Raising a lower bound a few operators at a time: two C–H σ bonds and one lone pair of piperidine with its C1–H8 bond stretched to 2.10 Å

Piperidine (C₅H₁₁N, SMILES C1CCNCC1, with its heavy atoms numbered from the left), with its C1–H8 bond stretched from 1.09 to 2.10 Å. Bond lengths in Å: C1–H7 1.09. We keep 6 electrons in 5 localized RHF/6-31G orbitals, and freeze the other 42. Filled in the mean field: 1 = σ(C1–H7), 2 = σ(C1–H8), 3 = sp(N). Empty: 4 = σ*(C1–H8), 5 = σ*(C1–H7).

Let a_p and b_p remove an up and a down electron from orbital p, and E_pq = a_p†a_q + b_p†b_q. Then H = Σ h_pq E_pq + ½ Σ (pq|rs) (E_pq E_rs − δ_qr E_ps) is defined by these rounded integrals, with h_pq = h_qp and (pq|rs) = (qp|rs) = (rs|pq). Any others are set to zero. That can drop small repulsion integrals, apart from their mean field, which we add to h. With that and the rounding, this H is only a model of the active space. Energies are in millihartree.
h11 = −2315, h22 = −1659, h33 = −1733, h44 = −1605, h55 = −1415, h12 = −32, h14 = −18, h15 = −120, h23 = 20, h24 = −246, h25 = −36, h34 = 14, h45 = −44
(11|11) = 693, (11|22) = 311, (11|33) = 156, (11|44) = 393, (11|55) = 640, (22|22) = 450, (22|33) = 125, (22|44) = 444, (22|55) = 307, (33|33) = 713, (33|44) = 141, (33|55) = 155, (44|44) = 500, (44|55) = 391, (55|55) = 639
(12|12) = 14, (14|14) = 26, (15|15) = 160, (24|24) = 156, (25|25) = 11, (34|34) = 2, (45|45) = 22
(11|12) = −8, (11|14) = −4, (11|15) = 6, (11|23) = −5, (11|24) = 123, (11|25) = 26, (11|34) = −9, (11|35) = 2, (11|45) = 3, (22|12) = 19, (22|14) = 20, (22|15) = 54, (22|23) = 3, (22|24) = −33, (22|25) = −2, (22|34) = −13, (22|45) = 10, (33|12) = −5, (33|14) = −7, (33|15) = 7, (33|23) = −2, (33|24) = 25, (33|34) = 22, (33|35) = −3, (33|45) = −6, (44|12) = 15, (44|14) = 16, (44|15) = 92, (44|24) = 32, (44|34) = −14, (44|45) = 3, (55|12) = −9, (55|14) = −5, (55|15) = −9, (55|23) = −5, (55|24) = 123, (55|25) = 22, (55|34) = −9, (55|35) = 2
(12|14) = 19, (12|15) = 14, (12|24) = 4, (12|25) = 7, (12|45) = 13, (14|15) = 8, (14|24) = 3, (14|25) = 11, (14|45) = 20, (15|23) = −2, (15|24) = 44, (15|25) = −10, (15|34) = −3, (15|45) = −5, (23|24) = −7, (24|25) = 8, (24|45) = −6, (25|45) = 13

E₀ is the lowest energy of this finite-basis H for 6 electrons with total spin 0. ⟨H⟩ is linear in the moments γ_pq = ⟨E_pq⟩ and Γ(pq|rs) = ⟨E_pq E_rs⟩ − δ_qr γ_ps, the spin-free one- and two-electron reduced density matrices (RDMs). As H is real, we can take the state to be real, with γ_pq = γ_qp and Γ(pq|rs) = Γ(rs|pq) = Γ(qp|sr). Minimizing ⟨H⟩ over all values of the moments that meet a chosen set of necessary conditions is a semidefinite program, and gives a lower bound (the variational 2-RDM method, or bootstrap).

Our operators are the excitations E_pq, the triplet excitations M_pq = √6 b_p†a_q, the singlet pairs S_pq = b_q a_p + b_p a_q, the triplet pairs T_pq = √6 a_q a_p, the hole pairs S† and T†, and c_p = √2 a_p and c†. The square roots only clear fractions. Averaging a state over all directions of its spin leaves γ and Γ unchanged, so we always do so, for trial states too. Then γ and Γ determine the averages of our operators' products. Normal ordering gives
⟨E_pq†E_rs⟩ = δ_pr γ_qs + Γ(qp|rs)
⟨M_pq†M_rs⟩ = 3δ_pr γ_qs − Γ(qp|rs) − 2Γ(qs|rp)
⟨S_pq†S_rs⟩ = Γ(pr|qs) + Γ(ps|qr)
⟨T_pq†T_rs⟩ = Γ(pr|qs) − Γ(ps|qr)
For holes, add 2δ_pq w_rs + 2δ_rs w_pq − δ_ps w_rq − δ_rq w_ps to each Γ(pq|rs), where w = δ − γ.

The N-representability conditions that we impose are:
- Sum rules, two for the number of electrons and one for the total spin: Σ γ_pp = 6, Σ_r Γ(pq|rr) = 5γ_pq and Σ_r Γ(pr|rq) = −γ_pq.
- Box bounds: 0 ≤ γ_pp ≤ 2, 0 ≤ Γ(pp|qq) ≤ 4, and any other γ is within ±1 and Γ within ±2.
- ⟨A†A⟩ ≥ 0 for each single operator A above.
- The square O†O has ⟨O†O⟩ ≥ 0 for every real combination O of the operators in a chosen basis, so that their moment matrix ⟨A†B⟩ is positive semidefinite. It has a block for each type of operator, and the constant 1 counts as type E. Complete blocks give the P (S, T), Q (S†, T†) and G (E, M) conditions.

This H is small enough to diagonalize, so we do that first. To make a trial state, we take the main kets of the exact lowest state, and optimize and round their amplitudes. This trial state, which we don't normalize, gives an upper bound. In its kets, pq creates the singlet pair a_p†b_q† + a_q†b_p†, and pp creates a_p†b_p†.
ψ = 100|11 22 33⟩ − 29|11 33 44⟩ − 9|22 33 55⟩ + 5|11 24 33⟩ + 3|33 44 55⟩ − 2|11 33 45⟩ + 2|12 33 45⟩ − |15 24 33⟩ + |15 33 44⟩ − |22 33 44⟩
Its energy is U ≈ −7281.273, and its correlation energy, counted from its first ket, is 63. The orbitals hold 1.98, 1.84, 2.00, 0.16 and 0.02 electrons. By the gap we mean U minus the lower bound, and by a gain or loss a rise or fall of the lower bound. We also solve with complete blocks beforehand, and use that bound and E₀ to judge our progress and decide when to stop.

We start with the operators that come nearest to annihilating ψ, those whose ⟨A†A⟩ in ψ is under 0.2 times its average over all states with this number and spin:
Block E: E12, E13, E14, E15, E25, E31, E32, E34, E35, E44, E45, E55
Block M: all but M21, M23, M24, M41, M42, M43, M51, M52, M53 and M54
Block S: S14, S15, S24, S25, S35, S44, S45, S55
Block S†: all but S22†, S25†, S44†, S45† and S55†
Block T: T15, T24, T25, T35, T45
Block T†: all but T25† and T45†
Block c: c4, c5
Block c†: c1†, c3†
The bound is then −8546.

At each step we look for single operators or small groups that would rule out the current minimizer, and shortlist them, mainly by cheap estimates that use ψ. We try each candidate by solving again, and keep the one that raises the bound most per operator. Those that we show or work through are picked afterwards: the winner, and a sample that favours large gains and violations. Choices are made before rounding, and ties or very near ties are broken arbitrarily. Gains, losses and computed bounds follow from the rounded gaps, so a very small gain or loss shows as zero. Moments, matrix entries, weights and other diagnostics are each rounded from unrounded values, so they can disagree in the last digits, or show as zero when small. Numbers are computed in floating point unless they are called proved. Proved bounds are rounded outwards, and the windows between them come from the printed numbers, as do percentages. By the minimizer we mean the optimal moments, taken near their analytic centre if they aren't unique.

In tables, O combines the new operators, and perhaps some already in the basis, so that its square has a negative average at the minimizer.

Steps 1 to 3, showing only what we keep:
step | gap | add | O | ⟨O†O⟩ | in ψ | gain
1 | 1265 | S11 | S11 + S25 + S44 | −12 | 4.2 | 437
2 | 828 | S22 | S14 + S22 + S45 | −12 | 3.7 | 352
3 | 476 | E24, E51 | E24 − E32 + 0.7 E51 | −8.5 | 1.0 | 348

The dual solution is a certificate: it writes ⟨H⟩ as the bound plus nonnegative terms, such as weighted squares. A term's slack is its value in ψ, so the slacks add up to the gap and show where the bound, or ψ, falls short. In a tight certificate, an operator's square can therefore have a large weight only if the operator nearly annihilates ψ. A certificate's split into squares isn't unique, so squares that we quote in different places can come from different splits.

Step 4. The gap is 128.1. We try 42 candidates, and show 9.
Slack in each block or other part of the certificate, leaving out any that rounds to zero: box bounds 62, E 45, M 4, S 15, S† 1, T† 1.
(a) The minimizer has Γ(14|25) = −2 (−0.02 in ψ; coefficient 22 in ⟨H⟩, counting every term with this moment) and Γ(15|24) = −0.75 (−0.07 in ψ; coefficient 88 in ⟨H⟩). For A = S12† and B = S45†,
⟨A†A⟩ = 2 − γ11 − γ22 + Γ(11|22) + Γ(12|21) = 0.04
⟨A†B⟩ = Γ(14|25) + Γ(15|24) = −2.75, ⟨B†B⟩ = 2 − γ44 − γ55 + Γ(44|55) + Γ(45|54) = 1.68
So O = A + 0.7B has ⟨O†O⟩ = −3.0, against 0.77 in ψ.
Adding S45† would constrain Γ(14|25), whose box-bound term has slack 44. It gains 55.1.
(b) The minimizer has Γ(14|24) = −2 (0.00 in ψ; coefficient 6 in ⟨H⟩), Γ(11|22) = 3.39, Γ(12|21) = −1.67 and Γ(44|44) = 0.29. For O = S44 + 0.9 S12,
⟨O†O⟩ = 2Γ(44|44) + 0.81[Γ(11|22) + Γ(12|21)] + 3.6Γ(14|24) = 0.58 + 1.39 − 7.20 = −5.23, against 1.8 in ψ.
Adding S12 would constrain Γ(14|25) and Γ(14|24), whose box-bound terms have slack 44 + 12 = 56. It gains 69.6.
Gains from other candidates: E41 → 54.2; E42 → 53.2; M41 → 67.5; M42 → 58.4; M43 → 5.8; M52 → 55.3; c3 → 0.5.
We keep S12, which takes a singlet pair from σ(C1–H7) and σ(C1–H8). To see why S45 and S12 go together, note that S45|12 33 45⟩ = −2 S12|11 22 33⟩ and S45|15 24 33⟩ = S12|11 22 33⟩. In ψ, |12 33 45⟩, |15 24 33⟩ and |11 22 33⟩ have amplitudes 2, −1 and 100, so they cancel in S45 + 0.05 S12. Its square averages to 0.0031 in ψ, against 0.0078 for S45 alone. The new certificate has S12 in the square of S45 + 0.52 S25 + 0.17 S14 + 0.09 S12 + …, with weight 118, and its cross terms with S12 supply all of the coefficient 22 of Γ(14|25) in ⟨H⟩.

Step 5. The gap is 58.5. We try 40 candidates, and show 10.
Slack by part: box bounds 6, E 33, M 4, S 13, S† 2, T† 1.
Terms with most slack, taking at most one from each block: the square of E24 + 0.65 E15 + 0.42 E51 − 0.31 E25 + … with weight 84 has 32; the square of S44 − 0.53 S24 + 0.51 S55 + 0.49 S22 + … with weight 55 has 10.
(a) The minimizer has Γ(23|42) = −0.99 (0.00 in ψ; coefficient −14 in ⟨H⟩), γ22 = 1.77, Γ(23|32) = −1.74 and Γ(24|42) = −0.02. For O = E32 + 0.5 E42,
⟨O†O⟩ = [γ22 + Γ(23|32)] + 0.25[γ22 + Γ(24|42)] + Γ(23|42) = 0.03 + 0.44 − 0.99 = −0.52, against 0.46 in ψ.
Adding E42 gains 30.4.
(b) The minimizer has Γ(15|24) = −0.66 (−0.07 in ψ; coefficient 88 in ⟨H⟩), Γ(14|25) = 0.50 (−0.02 in ψ; coefficient 22 in ⟨H⟩), Γ(11|22) = 3.51, Γ(12|21) = −1.72, Γ(44|55) = 0.04 and Γ(45|54) = −0.02. For O = T45 − 0.2 T12,
⟨O†O⟩ = [Γ(44|55) − Γ(45|54)] + 0.04[Γ(11|22) − Γ(12|21)] − 0.4[Γ(14|25) − Γ(15|24)] = 0.06 + 0.21 − 0.46 = −0.19, against 0.20 in ψ.
Adding T12 gains 3.9.
(c) The minimizer has Γ(12|12) = −1.19 (0.01 in ψ; coefficient 14 in ⟨H⟩) and γ11 = 1.97. For O = M12 − 0.9 M21,
⟨O†O⟩ = [3γ22 − 2Γ(11|22) − Γ(12|21)] + 0.81[3γ11 − 2Γ(11|22) − Γ(12|21)] + 5.4Γ(12|12) = 0.01 + 0.49 − 6.43 = −5.93, against 0.46 in ψ.
Adding M21 gains 2.4. The new minimizer satisfies this square mainly by moving Γ(12|12) from −1.19 to 0.00.
Gains from other candidates: E11 and E43 → 5.8; E33 → 2.0; M24 → 0.7; M41 → 10.1; M43 → 5.7; S33 → 3.8; S44† → 7.0.
We keep E42, which moves an electron from σ(C1–H8) to σ*(C1–H8). Note that E24|11 33 44⟩ = E42|11 22 33⟩. These kets have amplitudes −29 and 100 in ψ, so they cancel in E24 + 0.29 E42. Its square averages to 0.014 in ψ, against 0.17 for E24 alone. The new certificate has E42 in the square of E24 + 0.7 E15 + 0.3 E42 + 0.16 E55 + …, with weight 105, and its cross terms with E42 supply 43 of the coefficient 88 of Γ(15|24) in ⟨H⟩.

Step 6. The gap is 28.13. We try 34 candidates, and show 7.
(a) The minimizer has Γ(12|12) = −1.38 (0.01 in ψ; coefficient 14 in ⟨H⟩), γ11 = 1.96, γ22 = 1.87, Γ(11|22) = 3.70 and Γ(12|21) = −1.81. For O = M12 − M21,
⟨O†O⟩ = [3γ22 − 2Γ(11|22) − Γ(12|21)] + [3γ11 − 2Γ(11|22) − Γ(12|21)] + 6Γ(12|12) = 0.02 + 0.29 − 8.28 = −7.97, against 0.55 in ψ.
Adding M21 gains 4.46.
(b) The minimizer has Γ(11|11) = 1.93 and Γ(22|22) = 1.82. For O = S11† + S22†,
⟨O†O⟩ = [4 − 4γ11 + 2Γ(11|11)] + [4 − 4γ22 + 2Γ(22|22)] + 4Γ(12|12) = 0.02 + 0.16 − 5.52 = −5.34, against 0.37 in ψ.
Adding S22† gains 9.24.
Gains from other candidates: E21 → 5.07; E43 → 3.90; M43 → 3.98; S33 → 3.89; S44† → 5.30.
We keep S22†, which puts a singlet pair into σ(C1–H8).

Step 7. The gap is 18.89. We try 33 candidates, and show 4.
Terms with most slack: 2.0(2 + Γ(34|34)) has 4.0; the square of S55 + 0.57 S44 + 0.49 S45 + 0.43 S25 + … with weight 90 has 3.4; the square of M12 − 0.36 M14 − 0.14 M15 − 0.11 M44 + … with weight 62 has 3.0.
The off-diagonal moments that lower the minimizer's energy most, relative to ψ, are Γ(15|22) = −0.12 (0.00 in ψ; coefficient 108 in ⟨H⟩), Γ(15|15) = −0.26 (−0.18 in ψ; coefficient 160 in ⟨H⟩), Γ(11|24) = 0.099 (0.128 in ψ; coefficient 246 in ⟨H⟩) and Γ(15|24) = −0.15 (−0.07 in ψ; coefficient 88 in ⟨H⟩).
The minimizer has Γ(34|34) = −2 (0.00 in ψ; coefficient 2 in ⟨H⟩), Γ(33|33) = 1.99 and Γ(44|44) = 0.16. For O = S44 + 0.6 S33,
⟨O†O⟩ = 2Γ(44|44) + 0.72Γ(33|33) + 2.4Γ(34|34) = 0.32 + 1.43 − 4.80 = −3.05, against 1.7 in ψ.
Adding S33 gains 3.99.
Other candidates:
add | O | ⟨O†O⟩ | in ψ | gain
E43 | E34 + 0.6 E43 | −1.7 | 0.66 | 3.98
M43 | M34 − 0.6 M43 | −5.2 | 2.0 | 3.90
S44† | S33† + 0.6 S44† | −3.5 | 1.3 | 7.25
We keep S44†, which puts a singlet pair into σ*(C1–H8). Note that S22†|11 33 44⟩ = S44†|11 22 33⟩. These kets have amplitudes −29 and 100 in ψ, so they cancel in S22† + 0.29 S44†. Its square averages to 0.0037 in ψ, against 0.31 for S22† alone. The new certificate has S44† in the square of S22† − 0.7 S24† − 0.32 S35† + 0.27 S44† + …, with weight 53, and its cross terms with S44† supply 56 of the coefficient 156 of Γ(24|24) in ⟨H⟩.

Step 8. The gap is 11.64. We try 35 candidates, and show 8.
Terms with most slack: the square of S45 + 0.84 S55 + 0.72 S25 − 0.34 S15 + … with weight 56 has 2.3; the square of E15 + 0.13 E51 + 0.11 E24 + 0.11 E12 + … with weight 279 has 1.4.
Off the diagonal, the energy is lowered most by Γ(15|22) = −0.10 (0.00 in ψ; coefficient 108 in ⟨H⟩), Γ(15|15) = −0.23 (−0.18 in ψ; coefficient 160 in ⟨H⟩), Γ(15|24) = −0.14 (−0.07 in ψ; coefficient 88 in ⟨H⟩) and Γ(14|22) = −0.07 (0.00 in ψ; coefficient 40 in ⟨H⟩).
The minimizer has Γ(11|11) = 1.944 (1.978 in ψ). For A = S11† and B = S55†,
⟨A†A⟩ = 4 − 4γ11 + 2Γ(11|11) = 0.023
⟨A†B⟩ = 2Γ(15|15) = −0.46, ⟨B†B⟩ = 4 − 4γ55 + 2Γ(55|55) = 3.92
So O = A + 0.1B has ⟨O†O⟩ = −0.030, against 0.0009 in ψ.
Adding S55† gains 2.97.
Other candidates:
add | O | ⟨O†O⟩ | in ψ | gain
E21 | E45 + 0.6 E15 + 0.6 E21 | −0.044 | 0.044 | 1.19
E22 | E15 − 0.3 E24 + 0.1 E51 + 0.04 E22 | −0.0036 | 0.0083 | 0.33
E33 | E15 − 0.3 E24 + 0.1 E51 + 0.04 E33 | −0.0031 | 0.0083 | 0.28
M42 | M55 − 0.7 M22 + 0.5 M25 + 0.4 M15 − 0.07 M42 | −0.014 | 0.022 | 0.25
S25† | S11† + 0.6 S25† | −0.069 | 0.090 | 1.69
S25†, S55† | S11† + 0.5 S25† + 0.1 S55† | −0.11 | 0.041 | 4.76
T25† | T24† + 0.2 T25† | −0.017 | 0.011 | 1.79
We keep S55†, which puts a singlet pair into σ*(C1–H7). Note that S11†|22 33 55⟩ = S55†|11 22 33⟩. These kets have amplitudes −9 and 100 in ψ, so they cancel in S11† + 0.09 S55†. Its square averages to 0.00057 in ψ, against 0.033 for S11† alone. The new certificate has S55† in the square of S11† − 0.34 S15† − 0.24 S14† + 0.11 S55† + …, with weight 72, and its cross terms with S55† supply 33 of the coefficient 160 of Γ(15|15) in ⟨H⟩.

Step 9. The gap is 8.67. We try 33 candidates, and show 9.
Off the diagonal, the energy is lowered most by Γ(15|15) = −0.205 (−0.179 in ψ; coefficient 160 in ⟨H⟩), Γ(15|24) = −0.12 (−0.07 in ψ; coefficient 88 in ⟨H⟩), γ24 = 0.072 (0.064 in ψ; coefficient −492 in ⟨H⟩) and Γ(15|22) = −0.029 (−0.004 in ψ; coefficient 108 in ⟨H⟩).
The minimizer has γ45 = 0.028 (0.011 in ψ; coefficient −88 in ⟨H⟩) and γ12 = 0.005 (−0.002 in ψ; coefficient −64 in ⟨H⟩). For A = T24†, B = T14† and C = T25†,
⟨A†A⟩ = 6 − 3γ22 − 3γ44 + Γ(22|44) − Γ(24|42) = 0.001
⟨A†B⟩ = −3γ12 + Γ(12|44) − Γ(14|42) = 0.002, ⟨B†B⟩ = 6 − 3γ11 − 3γ44 + Γ(11|44) − Γ(14|41) = 0.03
⟨A†C⟩ = −3γ45 + Γ(22|45) − Γ(24|52) = −0.081, ⟨B†C⟩ = Γ(12|45) − Γ(15|42) = −0.10, ⟨C†C⟩ = 6 − 3γ22 − 3γ55 + Γ(22|55) − Γ(25|52) = 0.43
So O = A + 0.6B + 0.3C has ⟨O†O⟩ = −0.032, against 0.028 in ψ.
Adding T25† gains 1.73.
Other candidates:
add | O | ⟨O†O⟩ | in ψ | gain
E21 | E45 + 0.7 E15 + 0.6 E21 | −0.038 | 0.047 | 1.13
E22 | E24 − 0.5 E15 + 0.26 E42 − 0.06 E22 | −0.0051 | 0.0035 | 0.45
M21 | M12 − M15 + 0.5 M21 | −0.071 | 0.20 | 0.29
M21, M51 | M15 − 0.4 M21 − 0.1 M51 | −0.063 | 0.080 | 0.82
M54 | M55 − 0.9 M44 + 0.6 M11 + 0.4 M25 − 0.4 M54 | −0.034 | 0.067 | 0.28
S25† | S11† + 0.6 S25† + 0.1 S55† | −0.083 | 0.058 | 1.79
S45† | S22† + 0.3 S44† + 0.1 S45† | −0.018 | 0.0078 | 1.31
T14 | T15 − 0.6 T25 − 0.3 T14 | −0.032 | 0.028 | 1.60
We keep S25†, which puts a singlet pair into σ(C1–H8) and σ*(C1–H7).

Step 10. The gap is 6.88. We try 34 candidates, and show 10.
(a) The minimizer has γ12 = 0.007 (−0.002 in ψ; coefficient −64 in ⟨H⟩) and Γ(24|25) = −0.067 (−0.036 in ψ; coefficient 16 in ⟨H⟩). For A = S22†, B = S12†, C = S44† and D = S45†,
⟨A†A⟩ = 4 − 4γ22 + 2Γ(22|22) = 0.312
⟨A†B⟩ = −2γ12 + 2Γ(12|22) = −0.007, ⟨B†B⟩ = 2 − γ11 − γ22 + Γ(11|22) + Γ(12|21) = 0.026
⟨A†C⟩ = 2Γ(24|24) = −1.063, ⟨B†C⟩ = 2Γ(14|24) = 0.007, ⟨C†C⟩ = 4 − 4γ44 + 2Γ(44|44) = 3.66
⟨A†D⟩ = 2Γ(24|25) = −0.135, ⟨B†D⟩ = Γ(14|25) + Γ(15|24) = −0.20, ⟨C†D⟩ = −2γ45 + 2Γ(44|45) = 0.00, ⟨D†D⟩ = 2 − γ44 − γ55 + Γ(44|55) + Γ(45|54) = 1.84
So O = A + 0.7B + 0.3C + 0.15D has ⟨O†O⟩ = −0.032, against 0.012 in ψ.
Adding S45† gains 0.75.
(b) The minimizer has γ12 = 0.007 (−0.002 in ψ; coefficient −64 in ⟨H⟩) and γ45 = 0.022 (0.011 in ψ; coefficient −88 in ⟨H⟩). For A = T24†, B = T14† and C = T25†,
⟨A†A⟩ = 6 − 3γ22 − 3γ44 + Γ(22|44) − Γ(24|42) = 0.001
⟨A†B⟩ = −3γ12 + Γ(12|44) − Γ(14|42) = 0.001, ⟨B†B⟩ = 6 − 3γ11 − 3γ44 + Γ(11|44) − Γ(14|41) = 0.025
⟨A†C⟩ = −3γ45 + Γ(22|45) − Γ(24|52) = −0.061, ⟨B†C⟩ = Γ(12|45) − Γ(15|42) = −0.095, ⟨C†C⟩ = 6 − 3γ22 − 3γ55 + Γ(22|55) − Γ(25|52) = 0.44
So O = A + 0.6B + 0.3C has ⟨O†O⟩ = −0.020, against 0.028 in ψ.
Adding T25† gains 1.26.
Gains from other candidates: E21 → 0.41; E54 → 0.19; M21 → 0.02; M24 → 0.05; M24 and M51 → 0.13; M41 → 0.01; M54 → 0.11; T14 → 1.12.
We keep T25†, which puts a triplet pair into σ(C1–H8) and σ*(C1–H7).

Step 11. The gap is 5.62. We try 32 candidates.
Terms with most slack: the square of S45 + 0.35 S44 − 0.25 S24 + 0.17 S25 + … with weight 93 has 1.1; the square of T24† + 0.92 T15† + 0.5 T14† − 0.3 T35† + … with weight 62 has 0.9.
As a check, we then solve for each operator not yet in block E, with these gains: the constant → 0.08; E11 → 0.08; E21 → 0.28; E22 → 0.08; E23 → 0.03; E33 → 0.08; E41 → 0.10; E43 → 0.01; E52 → 0.06; E53 → 0.00; E54 → 0.21.
And for each not yet in block M: M21 → 0.01; M23 → 0.00; M24 → 0.16; M41 → 0.02; M42 → 0.26; M43 → 0.01; M51 → 0.17; M52 → 0.04; M53 → 0.00; M54 → 0.01.
And for each not yet in block S: S13 → 0.01; S23 → 0.05; S33 → 0.00; S34 → 0.02.
And for each not yet in block S†: S45† → 0.36.
And for each not yet in block T: T12 → 0.04; T13 → 0.00; T14 → 0.00; T23 → 0.00; T34 → 0.00.
And for each not yet in block T†: T45† → 0.24.
The best of these is also the best of our candidates. We keep S45†, which puts a singlet pair into σ*(C1–H8) and σ*(C1–H7). Note that S12†|12 33 45⟩ = −2 S45†|11 22 33⟩ and S12†|15 24 33⟩ = S45†|11 22 33⟩. In ψ, |12 33 45⟩, |15 24 33⟩ and |11 22 33⟩ have amplitudes 2, −1 and 100, so they cancel in S12† + 0.05 S45†. Its square averages to 0.0017 in ψ, against 0.0064 for S12† alone. The new certificate has S45† in the square of S12† + 0.5 S22† − 0.44 S24† + 0.12 S45† + …, with weight 43, and its cross terms with S45† supply 11 of the coefficient 22 of Γ(14|25) in ⟨H⟩.

Step 12. The gap is 5.26. We try 32 candidates, and show 9.
add | O | ⟨O†O⟩ | in ψ | gain
E21 | E45 − 0.5 E25 + 0.4 E21 | −0.012 | 0.021 | 0.33
E21, E54 | E12 − 0.9 E45 − 0.4 E21 + 0.4 E54 | −0.029 | 0.033 | 0.49
E22 | E24 − 0.5 E15 + 0.26 E42 + 0.2 E55 − 0.06 E22 | −0.0061 | 0.0037 | 0.16
E54 | E12 + 0.5 E14 + 0.4 E54 | −0.014 | 0.019 | 0.27
M21 | M31 − 0.5 M22 + 0.5 M55 − 0.4 M12 − 0.08 M21 | −0.0016 | 0.016 | 0.01
M24, M42, M51 | M15 + 0.9 M24 − 0.3 M42 − 0.1 M51 | −0.066 | 0.0054 | 0.55
M42 | M11 + 0.8 M22 − 0.8 M44 + 0.1 M42 | −0.020 | 0.012 | 0.27
M51 | M15 − 0.7 M44 − 0.1 M51 | −0.014 | 0.0077 | 0.17
T45† | T24† + 0.5 T14† − 0.2 T12† + 0.17 T25† + 0.02 T45† | −0.0022 | 0.013 | 0.14
We keep E21, which moves an electron from σ(C1–H7) to σ(C1–H8). The new certificate has E21 in the square of E31 − 0.9 E45 − 0.37 E15 − 0.28 E21 + …, with weight 39, and its cross terms with E21 supply 20 of the coefficient 26 of Γ(12|45) in ⟨H⟩.

Step 13. The gap is 4.93. We try 31 candidates, and show 10.
(a) The minimizer has Γ(14|25) = −0.10 (−0.02 in ψ; coefficient 22 in ⟨H⟩) and γ44 = 0.1600 (0.1626 in ψ). For A = M24, B = M42 and C = M51,
⟨A†A⟩ = 3γ44 − 2Γ(22|44) − Γ(24|42) = 0.460
⟨A†B⟩ = −3Γ(24|24) = 1.586, ⟨B†B⟩ = 3γ22 − 2Γ(22|44) − Γ(24|42) = 5.50
⟨A†C⟩ = −2Γ(14|25) − Γ(15|24) = 0.30, ⟨B†C⟩ = −2Γ(12|45) − Γ(15|42) = 0.04, ⟨C†C⟩ = 3γ11 − 2Γ(11|55) − Γ(15|51) = 5.92
So O = A − 0.3B − 0.05C has ⟨O†O⟩ = −0.011, against 0.011 in ψ.
Adding M24, M42 and M51 gains 1.04, and separately they gain 0.41, 0.47 and 0.16.
(b) The minimizer has Γ(11|44) = 0.286 (0.319 in ψ) and Γ(11|22) = 3.666 (3.641 in ψ). For A = M11, B = M22, C = M44 and D = M42,
⟨A†A⟩ = 3γ11 − 3Γ(11|11) = 0.007
⟨A†B⟩ = −Γ(11|22) − 2Γ(12|21) = −0.011, ⟨B†B⟩ = 3γ22 − 3Γ(22|22) = 0.019
⟨A†C⟩ = −Γ(11|44) − 2Γ(14|41) = 0.011, ⟨B†C⟩ = −Γ(22|44) − 2Γ(24|42) = −0.019, ⟨C†C⟩ = 3γ44 − 3Γ(44|44) = 0.020
⟨A†D⟩ = −Γ(11|24) − 2Γ(12|41) = 0.00, ⟨B†D⟩ = −3Γ(22|24) = −0.32, ⟨C†D⟩ = 3γ24 − 3Γ(24|44) = 0.32, ⟨D†D⟩ = 3γ22 − 2Γ(22|44) − Γ(24|42) = 5.50
So O = A + 0.9B − 0.8C + 0.1D has ⟨O†O⟩ = −0.029, against 0.012 in ψ.
Adding M42 gains 0.47.
Gains from other candidates: the constant → 0.09; E54 → 0.16; M24 → 0.41; M24 and M42 → 0.68; M41 → 0.04; M51 → 0.16; M54 → 0.01; T45† → 0.08.
We keep M42, which moves an electron from σ(C1–H8) to σ*(C1–H8) and flips its spin.

Step 14. The gap is 4.46. We try 28 candidates, and show 5.
add | O | ⟨O†O⟩ | in ψ | gain
E54 | E12 − 0.7 E45 − 0.2 E21 + 0.2 E54 | −0.0023 | 0.018 | 0.16
M24 | M24 + 0.7 M15 − 0.3 M42 | −0.051 | 0.042 | 0.21
M24, M51 | M15 + M24 − 0.3 M42 − 0.1 M51 | −0.17 | 0.005 | 0.57
M51 | M15 − 0.1 M51 − 0.05 M42 | −0.010 | 0.0060 | 0.29
T45† | T15† − 0.7 T24† − 0.05 T25† − 0.02 T45† | −0.0015 | 0.0068 | 0.06
We keep M51, which moves an electron from σ(C1–H7) to σ*(C1–H7) and flips its spin.

Step 15. The gap is 4.17. We try 29 candidates, and show 4.
Off the diagonal, the energy is lowered most by Γ(14|22) = −0.06 (0.00 in ψ; coefficient 40 in ⟨H⟩), Γ(15|24) = −0.097 (−0.073 in ψ; coefficient 88 in ⟨H⟩) and Γ(15|15) = −0.189 (−0.179 in ψ; coefficient 160 in ⟨H⟩).
add | O | ⟨O†O⟩ | in ψ | gain
E54 | E12 − 0.8 E45 − 0.3 E21 + 0.3 E54 | −0.0069 | 0.023 | 0.24
M24 | M15 + M24 − 0.3 M42 − 0.1 M51 | −0.10 | 0.005 | 0.28
M41 | M15 + 0.8 M11 + 0.6 M22 − 0.4 M44 − 0.1 M51 − 0.03 M41 | −0.0034 | 0.014 | 0.09
T45† | T15† − 0.02 T45† | −0.00060 | 0.0049 | 0.07
We keep M24, which moves an electron from σ*(C1–H8) to σ(C1–H8) and flips its spin.

Step 16. The gap is 3.89. We try 24 candidates, and show 7.
Slack by part: E 1.32, M 0.19, S 0.75, S† 0.80, T† 0.83.
add | O | ⟨O†O⟩ | in ψ | gain
E11 | E15 + 0.67 E24 + 0.24 E42 + 0.13 E44 + 0.12 E51 − 0.03 E11 | −0.00051 | 0.0016 | 0.01
E33 | E15 + 0.64 E24 + 0.23 E42 + 0.13 E44 + 0.12 E51 − 0.03 E33 | −0.00056 | 0.0016 | 0.01
E54 | E12 − 0.8 E45 + 0.4 E54 − 0.3 E21 | −0.0078 | 0.027 | 0.32
M41 | M15 + 0.7 M11 − 0.7 M44 − 0.1 M51 − 0.04 M41 | −0.0043 | 0.017 | 0.09
S23 | S44 + 0.5 S15 + 0.29 S22 + 0.02 S11 + 0.02 S23 | −0.00037 | 0.0027 | 0.03
T12, T23, T34 | T24 + 0.03 T34 − 0.02 T12 − 0.01 T23 | −0.0011 | 0.0060 | 0.02
T45† | T15† − 0.02 T45† | −0.0016 | 0.0049 | 0.08
We keep E54, which moves an electron from σ*(C1–H8) to σ*(C1–H7). The new certificate has E54 in the square of E12 − 0.71 E45 − 0.71 E15 + 0.32 E54 + …, with weight 36, and its cross terms with E54 supply 23 of the coefficient 26 of Γ(12|45) in ⟨H⟩.

Step 17. The gap is 3.57. We try 26 candidates, and show 6.
Terms with most slack: the square of E12 − 0.74 E45 − 0.7 E15 + 0.33 E31 + … with weight 36 has 0.8; the square of T24† + 0.15 T14† + 0.13 T15† + 0.09 T25† + … with weight 153 has 0.42.
add | O | ⟨O†O⟩ | in ψ | gain
E11, E22 | E11 − E22 − E44 + E55 − 0.1 E54 | −0.0084 | 0.0018 | 0.68
E41 | E35 + 0.2 E45 + 0.07 E21 + 0.01 E41 − 0.01 E44 | −0.00014 | 0.00069 | 0.08
M41 | M15 − 0.6 M44 + 0.5 M11 + 0.2 M14 − 0.1 M51 − 0.03 M41 | −0.0021 | 0.010 | 0.06
S23 | S44 − 0.9 S24 + 0.34 S22 − 0.02 S12 + 0.02 S23 + 0.015 S11 | −0.00064 | 0.0077 | 0.03
T12, T14, T34 | T24 − 0.7 T15 + 0.06 T14 + 0.03 T34 − 0.02 T12 | −0.00065 | 0.0072 | 0.01
T45† | T15† − 0.6 T13† − 0.02 T45† | −0.0012 | 0.0049 | 0.06
We keep E11 and E22. The sum E11 + E55 counts the electrons in σ(C1–H7) and σ*(C1–H7) together, and that number fluctuates much less than its parts: its variance is 0.0011 in ψ, against 0.035 for E11 alone. The new certificate has E11 in the square of E55 − 0.96 E44 − 0.95 E22 + 0.92 E11 + …, with weight 52.

With 19 operators added, the bound is −7284.164 and the gap is 2.891. We stop here, because little is left to gain in this way.

Gains from completing one block: E → 0.296; M → 0.303; S → 0.030; T → 0.036; T† → 0.056.
Completing every block, which gives all of P, Q and G, would leave a gap of 2.420. Adding the T1 and T2 conditions as well, ⟨O†O + OO†⟩ ≥ 0 for every cubic O, would leave 0.725.

Call an orbital full if it holds over 1.5 electrons in ψ, empty if under 0.5, and otherwise half-full. This is what the bound loses when a whole class of operators is taken out of the basis, leaving aside the constant and any linear operators:
block | takes electrons from | puts them into | operators | loss
E | full | full | 7 | 1.79
E | empty | full | 6 | 73.8
E | full | empty | 2 | 72.0
E | empty | empty | 4 | 1.87
M | full | full | 7 | 0.12
M | empty | full | 6 | 1.27
M | full | empty | 2 | 1.27
M | empty | empty | 3 | 0.13
S | full, full | – | 3 | 1.30
S | empty, full | – | 5 | 0.52
S | empty, empty | – | 3 | 1.53
S† | – | full, full | 6 | 6.40
S† | – | empty, full | 6 | 1.04
S† | – | empty, empty | 3 | 5.97
T | empty, full | – | 4 | 0.000
T | empty, empty | – | 1 | 0.000
T† | – | full, full | 3 | 0.058
T† | – | empty, full | 6 | 0.19

The sum-of-squares certificate for the conditions that we chose, rounded to rational numbers and verified in exact arithmetic, proves E₀ ≥ −7284.164. These are some of its main squares:
weight | operator | slack
411 | E15 − 0.12 E31 + 0.11 E24 − 0.11 E25 + … | 0.34
87 | M15 − 0.2 M25 − 0.16 M44 + 0.16 M14 + … | 0.18
66 | E24 − 0.7 E34 − 0.44 E22 + 0.43 E55 + … | 0.18
41 | S44 + 0.31 S55 + 0.29 S22 + 0.28 S15 + … | 0.10
39 | E55 − 0.99 E44 − 0.93 E22 + 0.93 E11 + … | 0.78
17 | S22† + 0.63 S15† − 0.41 S35† + 0.29 S44† + … | 0.04
Since E15 puts an electron into the nearly full σ(C1–H7), it nearly annihilates ψ, and its square averages to only 0.020 there.

With the trial state, we have proved −7284.164 ≤ E₀ ≤ −7281.272, a window of 2.892, or 4.6% of ψ's correlation energy. Our earlier diagonalization gave E₀ ≈ −7281.997, so the lower bound is off by 2.167 and the upper by 0.725.